Free energy of a lattice gas with plaquette interactions

Each site of the infinite square lattice is empty (0) or occupied (1). Every 2×2 block has Boltzmann weight 2 with no particle or just an adjacent pair; 1 with one particle, just a diagonal pair, three particles or four particles. Bound κ = lim Z^(1/N), where Z sums these weights on a rectangle of N sites with free boundaries. The free energy per site is −kT ln κ.

Bounds are rounded outwards (lower ones down, upper ones up), and the gaps between them come from the printed numbers.

Let λₙ and μₙ be the growth factors of Z per row on an open strip and on a cylinder, with rows of n sites. Building Z column by column instead uses a matrix S that is symmetric, because the weights are mirror symmetric. Rayleigh's principle for S, with half of a strip as trial vector, gives κ^(n−m) ≥ λₙ/λₘ for odd m < n, and tr Sⁿ gives κⁿ ≤ μₙ for even n (Calkin–Wilf).

Each growth factor is the top eigenvalue of a transfer matrix T. Rows equivalent under spatial symmetry form one class. Entry (i, j) sums the weights of all rows of class j that can follow one of class i.

Strip of 1, on 0, 1: T = [1 1; 1 1], so λ₁ = 2.
Strip of 2, on 00, 01, 11: T = [2 2 2; 1 3 1; 2 2 1] has the characteristic factor x³ − 6x² + 3x + 4, so λ₂ ≈ 5.2899.
Cylinder of 2, joined both ways round, on 00, 01, 11: T = [4 2 4; 1 5 1; 4 2 1] has the characteristic factor x³ − 10x² + 9x + 54, so μ₂ ≈ 8.0480.
Strip of 3, on 000, 001, 010, 011, 101, 111: T = [4 4 1 4 1 4; 2 5 1 3 2 2; 1 2 4 4 1 1; 2 3 2 3 1 1; 1 4 1 2 4 1; 4 4 1 2 1 1] maps (31, 25, 20, 20, 21, 23) to (437, 355, 285, 281, 298, 328), so 281/20 ≤ λ₃ ≤ 328/23. Numerically, λ₃ ≈ 14.161.
Cylinder of 3, on 000, 001, 011, 111: T = [8 6 6 8; 2 10 6 2; 2 6 6 1; 8 6 3 1] maps (13, 8, 6, 9) to (260, 160, 119, 179), so 119/6 ≤ μ₃ ≤ 160/8. Numerically, μ₃ ≈ 19.951.
Strip of 4, on 0000, 0001, 0010, 0011, 0101, 0110, 0111, 1001, 1011, 1111: T = [8 8 4 8 2 2 8 2 4 8; 4 10 3 4 3 2 6 4 5 4; 2 3 9 6 5 2 5 1 4 2; 4 4 6 8 3 1 3 1 4 2; 1 3 5 3 9 2 3 2 5 1; 2 4 4 2 4 4 4 2 2 1; 4 6 5 3 3 2 3 2 2 1; 2 8 2 2 4 2 4 8 4 2; 2 5 4 4 5 1 2 2 5 1; 8 8 4 4 2 1 2 2 2 1] maps (56, 46, 37, 36, 31, 28, 32, 38, 30, 38) to (2126, 1734, 1404, 1369, 1182, 1054, 1212, 1434, 1145, 1436), so 1054/28 ≤ λ₄ ≤ 1145/30. Numerically, λ₄ ≈ 37.904.
Cylinder of 4, on 0000, 0001, 0011, 0101, 0111, 1111: T = [16 16 16 2 16 16; 4 21 12 5 13 4; 4 12 14 4 8 2; 1 10 8 17 10 1; 4 13 8 5 7 1; 16 16 8 2 4 1] maps (54, 35, 26, 25, 23, 35) to (2818, 1827, 1354, 1302, 1200, 1809), so 1809/35 ≤ μ₄ ≤ 1827/35. Numerically, μ₄ ≈ 52.120.
Cylinder of 6, on 000000, 000001, 000011, 000101, 000111, 001001, 001011, 001111, 010101, 010111, 011011, 011111, 111111: T = [64 96 96 24 96 12 48 96 2 24 12 96 64; 16 92 56 41 56 20 64 56 5 33 12 60 16; 16 56 60 28 40 12 54 42 4 24 12 36 8; 4 41 28 77 32 17 68 28 17 42 12 33 4; 16 56 40 32 44 17 44 28 5 18 9 21 4; 4 40 24 34 34 66 80 40 8 24 12 24 4; 4 32 27 34 22 20 71 22 10 24 12 18 2; 16 56 42 28 28 20 44 22 4 12 6 12 2; 1 15 12 51 15 12 60 12 65 51 12 15 1; 4 33 24 42 18 12 48 12 17 27 9 12 1; 4 24 24 24 18 12 48 12 8 18 18 12 1; 16 60 36 33 21 12 36 12 5 12 6 9 1; 64 96 48 24 24 12 24 12 2 6 3 6 1] maps (58, 39, 29, 27, 25, 27, 20, 23, 20, 18, 15, 21, 31) to (21432, 14385, 10674, 10078, 9343, 9958, 7449, 8412, 7287, 6603, 5559, 7674, 11526), so 7287/20 ≤ μ₆ ≤ 9343/25. Numerically, μ₆ ≈ 369.58.

Each eigenvalue lies between a Rayleigh quotient and the largest ratio (Tv)ᵢ/vᵢ of a positive vector (Collatz–Wielandt), and what follows uses those enclosures unrounded, or the exact values. The table skips some odd n, takes the best m, and gives the least gap so far in ln κ over the estimated entropy, Δ ≈ 0.608 per site.
n | m | κ ≥ | κ ≤ | gap/Δ | time
2 | 1 | 2.6449 | 2.8369 | 12% | <0.01 s
3 | 1 | 2.6609 | – | 11% | <0.01 s
4 | 3 | 2.6765 | 2.6869 | 0.64% | <0.01 s
5 | 3 | 2.6772 | – | 0.59% | <0.01 s
6 | 5 | 2.67809 | 2.67888 | 0.049% | <0.01 s
8 | 7 | 2.678215 | 2.678285 | 0.0043% | <0.01 s
10 | 9 | 2.6782266 | 2.6782334 | 0.00042% | 0.01 s
12 | 11 | 2.67822775 | 2.67822846 | 4.4×10⁻⁵% | 0.04 s
14 | 13 | 2.678227875 | 2.678227950 | 4.6×10⁻⁶% | 0.2 s
16 | 15 | 2.6782278876 | 2.6782278960 | 5.2×10⁻⁷% | 0.8 s

The trial vector may also weight the states 0, 1 along each side of the strip: (5, 4) lifts √(λ₃/λ₁) from 2.6609 to 2.6732, and (4, 3) lifts √(λ₅/λ₃) from 2.67725 to 2.67792.

Altogether 0.9851553398 ≤ ln κ ≤ 0.9851553430. With all weights raised to the powers 1 ∓ 0.0002, μ₁₆ gives κ ≤ 2.6780260993 and κ ≤ 2.6784297281. As ln κ is convex in that power, chords to κ ≥ 2.6782278876 bound its slope, the mean log weight per site: 0.376734 ≤ ⟨ln w⟩ ≤ 0.376804. So the entropy has 0.608351 ≤ ln κ − ⟨ln w⟩ ≤ 0.608422.